Rydberg blockade on an 18-site patch of the maple-leaf lattice, at detuning Δ = 0.5

18 atoms sit on a triangular grid of spacing 1 (dots are empty):
   .   1   2   .
 3   4   5   6   .
   7   .   8   9
10  11  12  13  14
   .  15  16   .
 .   .  17   .   .
   .   .  18   .
A radius of 1.3 blockades 32 pairs. No such pair may be doubly excited. In units of half the Rabi frequency, H = −Σ σˣᵢ − Δk on the allowed configurations, where k counts excited atoms and Δ = 0.5. Bound the lowest energy E₀.

Bounds, including those on Hψ/ψ, ⟨k⟩ and the cliques' levels, are rounded outwards (lower ones down, upper ones up). Widths come from the printed bounds.

Keeping the blockade only inside the cliques {1,2,5}, {3,4,7}, {6,8,9}, {10,11}, {12,15,16}, {13,14}, {17,18} enlarges the space, which can only lower the energy. Each clique is then a superatom whose drive grows as √size, with lowest level −(0.5 + √(0.25 + 4×3))/2 = −2 and −(0.5 + √(0.25 + 4×2))/2 > −1.687, so E₀ ≥ −4×2 − 3×1.687 = −13.061.

Off-diagonal elements are ≤ 0, so E₀ ≥ min Hψ/ψ for any ψ > 0 (Barta). The N(k) configurations with k excitations leave at most F(k) atoms free to be excited. Take ψ = 0.71ᵏ. Then Hψ/ψ (last column) is lowest for an excited set that leaves the most free:
k | N | such a set | its free atoms | F | −k/0.71 − 0.5k − 0.71F ≥
0 | 1 | {} | {1…18} | 18 | −12.78
1 | 18 | {18} | {1…16} | 16 | −13.27
2 | 121 | {3,10} | {1,2,5,6,8,9,12…18} | 13 | −13.05
3 | 384 | {3,10,18} | {1,2,5,6,8,9,12…16} | 11 | −13.54
4 | 602 | {1,3,10,18} | {6,8,9,12…16} | 8 | −13.32
5 | 448 | {1,3,6,10,14} | {12,15,16,17,18} | 5 | −13.1
6 | 142 | {1,3,6,10,14,18} | {12,15,16} | 3 | −13.59
7 | 15 | {1,3,6,10,12,14,17} | {} | 0 | −13.36
So this ψ gives E₀ ≥ −13.59. From above, ψ = 0.7ᵏ weights the rows by N×0.49ᵏ ≈ 1, 8.82, 29.1, 45.2, 34.7, 12.7, 1.97, 0.102. The unrounded weights give ⟨k⟩ ≥ 3.124, so E₀ ≤ −(0.5 + 2/0.7)⟨k⟩ ≤ −10.48.

Now let ψ be any function of k. Barta gives E₀ ≥ −13.31 if every ratio r(k) = ψ(k+1)/ψ(k) has F(k)r(k) ≤ 13.31 − 0.5k − k/r(k−1). Rounding each down:
  r(0) = 13.31/18 → 0.73944
  r(1) = (13.31 − 0.5 − 1/0.73944)/16 → 0.7161
  r(2) = (13.31 − 1 − 2/0.7161)/13 → 0.73208
  r(3) = (13.31 − 1.5 − 3/0.73208)/11 → 0.70109
  r(4) = (13.31 − 2 − 4/0.70109)/8 → 0.70057
  r(5) = (13.31 − 2.5 − 5/0.70057)/5 → 0.73459
  r(6) = (13.31 − 3 − 6/0.73459)/3 → 0.71405
and finally 13.31 − 3.5 − 7/0.71405 ≈ 0.0068 ≥ 0. This is a tridiagonal eigenproblem with squared off-diagonals (k+1)F(k) = 18, 32, 39, 44, 40, 30, 21. Rayleigh's upper bound replaces F(k) by its mean (k+1)N(k+1)/N(k), giving 18, 2²×121/18 ≈ 26.9, 3²×384/121 ≈ 28.6, 4²×602/384 ≈ 25.1, 5²×448/602 ≈ 18.6, 6²×142/448 ≈ 11.4, 7²×15/142 ≈ 5.18.

Barta's and Rayleigh's bounds, each optimized separately, with parameters counted after symmetry and widths relative to the 7.4903 that driving provably gains below −3.5:
  ψ(k), from the two tridiagonal eigenvalues (7 parameters): [−13.3099, −10.5250], 37%
  a factor per excited atom (18 parameters): [−12.6001, −10.9366], 22%
  × a function of k (24 parameters): [−12.0611, −10.9447], 15%
  × a factor per free atom (38 parameters, 0.2 s): [−11.2169, −10.9862], 3.1%
  × pair factors at distance 2 in the blockade graph (69 parameters, 1 s): [−11.1285, −10.9878], 1.9%
  eigenvector (all 1731 configurations): [−10.9904, −10.9903]

Elsewhere ψ(k) gives [−4.01, −3.67] at Δ = −4, [−11.43, −9.10] at Δ = 0, [−20.43, −16.88] at Δ = 2 and [−141.04, −140.25] at Δ = 20. For large Δ the ends approach −7Δ − 21/Δ and −7Δ − 5.18/Δ.